Frustrating spins 1 on a triangulated polyhedron with 8 vertices

All 8 sites have spin s = 1. H = Σ J Sᵢ·Sⱼ over 18 bonds:
J = 2 on 4–5, 4–7, 5–6, 5–8, 6–7, 7–8
J = 1 on 1–2, 1–7, 2–3, 2–4, 3–5
J = x on 1–4, 2–5, 2–7, 3–4, 4–6, 5–7, 6–8
As x rises from 0, bound the first point x* at which the ground state's total spin changes.

Bounds are rounded outwards (lower ones down, upper ones up), and the intercepts and slopes of the states' lines are rounded up. Percentages come from the printed bounds.

Write H = A + xB. For x ≤ 0, Lieb–Mattis applies to the sublattices {1,3,4,6,8} and {2,5,7}, of spins 5×1 = 5 and 3×1 = 3, so S = 2. Let E be the lowest energy with S = 2, and F that of the other 8 sectors. Certified diagonalization (<0.1 s) gives, at x = 0:
S | multiplets | energy ≥ | slope ⟨B⟩ ≤
0 | 91 | −17.669 | 4.203
1 | 232 | −19.547 | 5.561
2 | 280 | −21.351 | 6.526
3 | 238 | −18.786 | 5.814
4 | 154 | −15.186 | 4.886
5 | 76 | −9.868 | 5.193
The 3 sectors left out have energy ≥ −2.799.

Split B into solvable pieces, with S(…) summing spins:
  0.5 S(2,5,7)² ≥ 0
  S₄·S(1,3) ≥ −1×(2 + 1) = −3
  S₆·S(4,8) ≥ −1×(2 + 1) = −3
Subtract the squares' s(s+1) terms, 1.5×2 = 3. So B ≥ −3 − 3 − 3 = −9. By Weyl, F ≥ −19.547 − 9x while E's state at x = 0 gives E ≤ −21.35 + 6.526x, so x* ≥ 1.803/15.526 ≥ 0.116.

E and F are concave, so they lie above their chords and below their states' lines ⟨A⟩ + x⟨B⟩. The spin holds while one of E's lines is under F's chords, and has changed once one of F's lines is under E's chords. A coarse scan first finds the spin changed at x = 1, so start there.
x = 1: E ≥ −16.215 with line −16.399 + 0.185x, and F ≥ −17.157 (S = 0) with line −15.888 − 1.268x.
  −21.35 + 6.526x minus F's chord is −1.803 at 0 and 2.333 at 1, so x* ≥ 1×1.803/4.136 ≥ 0.43.
  −15.888 − 1.268x minus E's chord is 5.463 at 0 and −0.941 at 1, so x* ≤ 1×5.463/6.404 ≤ 0.86.
x = 0.6: E ≥ −17.618 with line −20.999 + 5.637x, and F ≥ −17.166 (S = 1) with line −18.324 + 1.932x.
  [0, 0.6] is safe: at worst, at 0.6, −17.616 < −17.166.
  −20.999 + 5.637x minus F's chord is −0.4508 at 0.6 and 1.795 at 1, so x* ≥ 0.6 + 0.4×0.4508/2.2458 ≥ 0.68.
  −15.888 − 1.268x minus E's chord is 0.9692 at 0.6 and −0.941 at 1, so x* ≤ 0.6 + 0.4×0.9692/1.9102 ≤ 0.81.
x = 0.75: E ≥ −16.836 with line −20.295 + 4.614x, and F ≥ −16.963 (S = 1) with line −17.544 + 0.776x.
  −20.295 + 4.614x minus F's chord is −0.3606 at 0.6 and 0.1285 at 0.75, so x* ≥ 0.6 + 0.15×0.3606/0.4891 ≥ 0.710.
  −17.544 + 0.776x minus E's chord is 0.5396 at 0.6 and −0.126 at 0.75, so x* ≤ 0.6 + 0.15×0.5396/0.6656 ≤ 0.722.
x = 0.715: E ≥ −17.0034 with line −20.5463 + 4.9553x, and F ≥ −16.994 (S = 1) with line −17.7408 + 1.0446x.
  [0.6, 0.715] is safe: at worst, at 0.715, −17.003 < −16.994.
  −20.5463 + 4.9553x minus F's chord is −0.0092605 at 0.715 and 0.133175 at 0.75, so x* ≥ 0.715 + 0.035×0.0092605/0.1424355 ≥ 0.7172.
  −17.7408 + 1.0446x minus E's chord is 0.009489 at 0.715 and −0.12135 at 0.75, so x* ≤ 0.715 + 0.035×0.009489/0.130839 ≤ 0.7176.

So 0.7172 ≤ x* ≤ 0.7176. The width is 0.056% of the lower end, and Weyl's bound reached 16% of that end. To first order in x, S = 0 would cross at (−17.669 + 21.351)/(6.526 − 4.203) ≈ 1.59. Classical spins start to cant near 0.717. Further diagonalization finds a ground state with S = 1 at x = 0.719; S = 0 at x = 1; S = 1 at x = 1.5, 2, 3, 5 and 10.